The Jordan–Wigner solution of an XY model with three-spin terms on a pentagon

Each site has a spin ½ with Pauli matrices X, Y, Z, and a string is a product of these. Enclose the lowest eigenvalue E₀ of
  (a) H = 2X₁X₂ + 2X₂X₃ + 2X₃X₄ + 2X₄X₅ + 2X₁X₅ + 2Y₁Y₂ + 2Y₂Y₃ + 2Y₃Y₄ + 2Y₄Y₅ + 2Y₁Y₅ + X₁Z₂X₃ + X₂Z₃X₄ + X₃Z₄X₅ + X₁X₄Z₅ + Z₁X₂X₅
  (b) H = X₁X₂ + X₂X₃ + X₃X₄ + X₄X₅ + X₁X₅ + Y₁Y₂ + Y₂Y₃ + Y₃Y₄ + Y₄Y₅ + Y₁Y₅ − X₁Z₂X₃ − X₂Z₃X₄ − X₃Z₄X₅ − X₁X₄Z₅ − Z₁X₂X₅
  (c) H = −X₁X₂ − X₂X₃ − X₃X₄ − X₄X₅ − X₁X₅ − 2Y₁Y₂ − 2Y₂Y₃ − 2Y₃Y₄ − 2Y₄Y₅ − 2Y₁Y₅ + X₁Z₂X₃ + X₂Z₃X₄ + X₃Z₄X₅ + X₁X₄Z₅ + Z₁X₂X₅

Bounds, including intermediate ones, are rounded outwards (lower ones down, upper ones up). Percentages come from the rounded numbers as printed.

(a) Let aⱼ = Z₁⋯Zⱼ₋₁Xⱼ and bⱼ = Z₁⋯Zⱼ₋₁Yⱼ, which all anticommute and square to 1. The parity Π = Z₁Z₂Z₃Z₄Z₅ commutes with H. Then X₁X₂ = ia₂b₁, X₂X₃ = ia₃b₂, X₃X₄ = ia₄b₃, X₄X₅ = ia₅b₄, X₁X₅ = −ia₁b₅Π, Y₁Y₂ = ia₁b₂, Y₂Y₃ = ia₂b₃, Y₃Y₄ = ia₃b₄, Y₄Y₅ = ia₄b₅, Y₁Y₅ = −ia₅b₁Π, X₁Z₂X₃ = ia₃b₁, X₂Z₃X₄ = ia₄b₂, X₃Z₄X₅ = ia₅b₃, X₁X₄Z₅ = −ia₁b₄Π, Z₁X₂X₅ = −ia₂b₅Π. So H = Σ Mⱼₖ iaⱼbₖ in each sector. Rotating the a's and the b's separately makes M diagonal, so the levels are Σ ±ε over its singular values ε. The level −Σε has Π = sign det M, and each change of a sign flips Π.

For Π = 1, M = [[0, 2, 0, −1, −2], [2, 0, 2, 0, −1], [1, 2, 0, 2, 0], [0, 1, 2, 0, 2], [−2, 0, 1, 2, 0]] and MMᵀ = [[9, 2, 2, −2, −2], [2, 9, 2, 2, −2], [2, 2, 9, 2, 2], [−2, 2, 2, 9, 2], [−2, −2, 2, 2, 9]], with characteristic polynomial x⁵ − 45x⁴ + 770x³ − 6210x² + 23485x − 33489 = (x − 9)(x² − 18x + 61)². Its roots x = ε² give
  ε² = 9, so ε = 3
  ε² = 9 − 2√5, so 2.127 < ε < 2.128, twice
  ε² = 9 + 2√5, so 3.67 < ε < 3.671, twice
As det M = −183, the lowest mode must be excited. The lowest level is at least −2.128 − 3 − 3.671 − 3.671 + 2.127 = −10.343 and at most −10.339.

For Π = −1, M = [[0, 2, 0, 1, 2], [2, 0, 2, 0, 1], [1, 2, 0, 2, 0], [0, 1, 2, 0, 2], [2, 0, 1, 2, 0]] and MMᵀ = [[9, 2, 6, 6, 2], [2, 9, 2, 6, 6], [6, 2, 9, 2, 6], [6, 6, 2, 9, 2], [2, 6, 6, 2, 9]], with characteristic polynomial x⁵ − 45x⁴ + 610x³ − 2850x² + 2525x − 625 = (x − 25)(x² − 10x + 5)². Its roots x = ε² give
  ε² = 25, so ε = 5
  ε² = 5 − 2√5, so 0.726 < ε < 0.727, twice
  ε² = 5 + 2√5, so 3.077 < ε < 3.078, twice
As det M = 25, the lowest mode must be excited. The lowest level is at least −0.727 − 3.078 − 3.078 − 5 + 0.726 = −11.157 and at most −11.153.

So −11.157 ≤ E₀ ≤ −11.153, and the ground state has Π = −1. The term-by-term bound, −25, is 124% deeper than this lower bound.

(b) For Π = 1, M = [[0, 1, 0, 1, −1], [1, 0, 1, 0, 1], [−1, 1, 0, 1, 0], [0, −1, 1, 0, 1], [−1, 0, −1, 1, 0]] and MMᵀ = [[3, −1, 2, −2, 1], [−1, 3, −1, 2, −2], [2, −1, 3, −1, 2], [−2, 2, −1, 3, −1], [1, −2, 2, −1, 3]], with characteristic polynomial x⁵ − 15x⁴ + 65x³ − 105x² + 55x − 9 = (x − 9)(x² − 3x + 1)². Its roots x = ε² give
  ε² = 9, so ε = 3
  ε² = 3/2 − √5/2, so 0.618 < ε < 0.619, twice
  ε² = 3/2 + √5/2, so 1.618 < ε < 1.619, twice
As det M = −3, the lowest mode must be excited. The lowest level is at least −0.619 − 1.619 − 1.619 − 3 + 0.618 = −6.239 and at most −6.235.

For Π = −1, M = [[0, 1, 0, −1, 1], [1, 0, 1, 0, −1], [−1, 1, 0, 1, 0], [0, −1, 1, 0, 1], [1, 0, −1, 1, 0]] and MMᵀ = [[3, −1, 0, 0, −1], [−1, 3, −1, 0, 0], [0, −1, 3, −1, 0], [0, 0, −1, 3, −1], [−1, 0, 0, −1, 3]], with characteristic polynomial x⁵ − 15x⁴ + 85x³ − 225x² + 275x − 121 = (x − 1)(x² − 7x + 11)². Its roots x = ε² give
  ε² = 1, so ε = 1
  ε² = 7/2 − √5/2, so 1.543 < ε < 1.544, twice
  ε² = 7/2 + √5/2, so 2.148 < ε < 2.149, twice
As det M = 11, the lowest mode must be excited. The lowest level is at least −1.544 − 1.544 − 2.149 − 2.149 + 1 = −6.386 and at most −6.382.

So −6.386 ≤ E₀ ≤ −6.382, and the ground state has Π = −1. The term-by-term bound, −15, is 135% deeper than this lower bound.

(c) For Π = 1, M = [[0, −2, 0, −1, 1], [−1, 0, −2, 0, −1], [1, −1, 0, −2, 0], [0, 1, −1, 0, −2], [2, 0, 1, −1, 0]] and MMᵀ = [[6, −1, 4, −4, 1], [−1, 6, −1, 4, −4], [4, −1, 6, −1, 4], [−4, 4, −1, 6, −1], [1, −4, 4, −1, 6]], with characteristic polynomial x⁵ − 30x⁴ + 275x³ − 830x² + 225x − 16 = (x − 16)(x² − 7x + 1)². Its roots x = ε² give
  ε² = 16, so ε = 4
  ε² = 7/2 − 3√5/2, so 0.381 < ε < 0.382, twice
  ε² = 7/2 + 3√5/2, so 2.618 < ε < 2.619, twice
As det M = 4, no mode need be excited. The lowest level is at least −0.382 − 0.382 − 2.619 − 2.619 − 4 = −10.002 and at most −9.998.

For Π = −1, M = [[0, −2, 0, 1, −1], [−1, 0, −2, 0, 1], [1, −1, 0, −2, 0], [0, 1, −1, 0, −2], [−2, 0, 1, −1, 0]] and MMᵀ = [[6, −1, 0, 0, −1], [−1, 6, −1, 0, 0], [0, −1, 6, −1, 0], [0, 0, −1, 6, −1], [−1, 0, 0, −1, 6]], with characteristic polynomial x⁵ − 30x⁴ + 355x³ − 2070x² + 5945x − 6724 = (x − 4)(x² − 13x + 41)². Its roots x = ε² give
  ε² = 4, so ε = 2
  ε² = 13/2 − √5/2, so 2.319 < ε < 2.32, twice
  ε² = 13/2 + √5/2, so 2.76 < ε < 2.761, twice
As det M = −82, no mode need be excited. The lowest level is at least −2 − 2.32 − 2.32 − 2.761 − 2.761 = −12.162 and at most −12.158.

So −12.162 ≤ E₀ ≤ −12.158, and the ground state has Π = −1. The term-by-term bound, −20, is 64% deeper than this lower bound.